Stability against breakup of charges (−2, +3, −1, −1) of masses (2, 1.5, 1, 1) in a plane

Four point charges move in a continuous plane, with H = Σ pᵢ²/2mᵢ + Σᵢ<ⱼ qᵢqⱼ/rᵢⱼ and ħ = 1. Particles 1 to 4 have charges −2, +3, −1, −1 and masses 2, 1.5, 1, 1. E is the bottom of the spectrum, at zero total momentum, with identical particles symmetric in space. Labels such as 12 name groups of particles. Is there a bound state, and by how much?

All bounds are rounded outwards (lower ones down, upper ones up). Percentages come from the printed numbers and, except the first trial function's, are rounded down.

By the HVZ theorem the continuum starts at the lowest breakup into two fragments. A trial energy proves binding only against lower bounds on those. A fragment with no attraction counts as 0, and a pair with attraction −g/r and ν = 1/mᵢ + 1/mⱼ has −2g²/ν. Triples are bounded below by a verified local energy (Barta) or by their pairs. Upper bounds come from Gaussians or from their own breakups. Rounded outwards:
12: g = 6, ν = 7/6, energy [−61.715, −61.714]
23, 24: g = 3, ν = 5/3, energy −10.8
123, 124: [−63.883, −63.571], at least 3.0% below its pair 12
234: [−18.038, −17.943], at least 66% below its pair 23

The breakups, up to symmetry, are:
fragments | their charges | energy
123 + 4 | 0, −1 | [−63.883, −63.571]
12 + 34 | +1, −2 | [−61.715, −61.714]
234 + 1 | +1, −2 | [−18.038, −17.943]
13 + 24 | −3, +2 | −10.8
134 + 2 | −4, +3 | 0
The lowest is 123 + 4.

A first trial function is exp(−Σ aᵢⱼrᵢⱼ²), with a₁₂ = 42, a₂₃ = a₂₄ = 0.25 and the rest zero. Its kinetic energy is Σaν ≈ (42 × 7/6 + 2 × 0.25 × 5/3) ≈ 49.8. Each ⟨1/r⟩ is √(2π/Ω), where Ω is the pair's resistance in a network of conductances aᵢⱼ: Ω₁₂ = 0.02381, Ω₁₃ = Ω₁₄ = 4.024, Ω₂₃ = Ω₂₄ = 4.000, Ω₃₄ = 8.000. The potential energy is −6 × 16.24 + 4 × 1.250 − 6 × 1.253 + 0.8862 ≈ −99.1. The total, about −49.3, is 23% short of −63.883.

Sums of such Gaussians, symmetrized and with every aᵢⱼ locally optimized as a random search adds terms, under a growing cap on their widths, give in ball arithmetic the upper bounds U. Margins are relative, and rounded down.
Gaussians | U | margin below −63.883 | below −63.571 (no proof) | seconds
1 | −49.7 | −22.3% | −21.9% | 0.04
3 | −62.2 | −2.64% | −2.16% | 0.1
8 | −63.4 | −0.757% | −0.269% | 0.4
20 | −63.751 | −0.207% | 0.283% | 1.1
60 | −63.819 | −0.101% | 0.390% | 3.2
200 | −63.825 | −0.0908% | 0.399% | 12

The best U is 0.25 below the fragments' own upper bound, but two upper bounds prove nothing. Binding stays unproved until 123 + 4 can be shown to lie above −63.825. A separate splitting of H into triples gives E ≥ −64.60, so the binding energy is at most 1.03.

In the last trial state (⟨1/r⟩ is rounded so as to raise the energy, and ⟨r⟩ is uncertified):
pairs | qᵢqⱼ | ⟨1/r⟩ | ⟨r⟩ | ⟨r⟩ of the pair alone
12 | −6 | 20.439 | 0.0982 | 0.0972
13, 14 | +2 | 2.3992 | 0.954 | –
23, 24 | −3 | 2.6177 | 0.951 | 0.278
34 | +1 | 1.0968 | 1.51 | –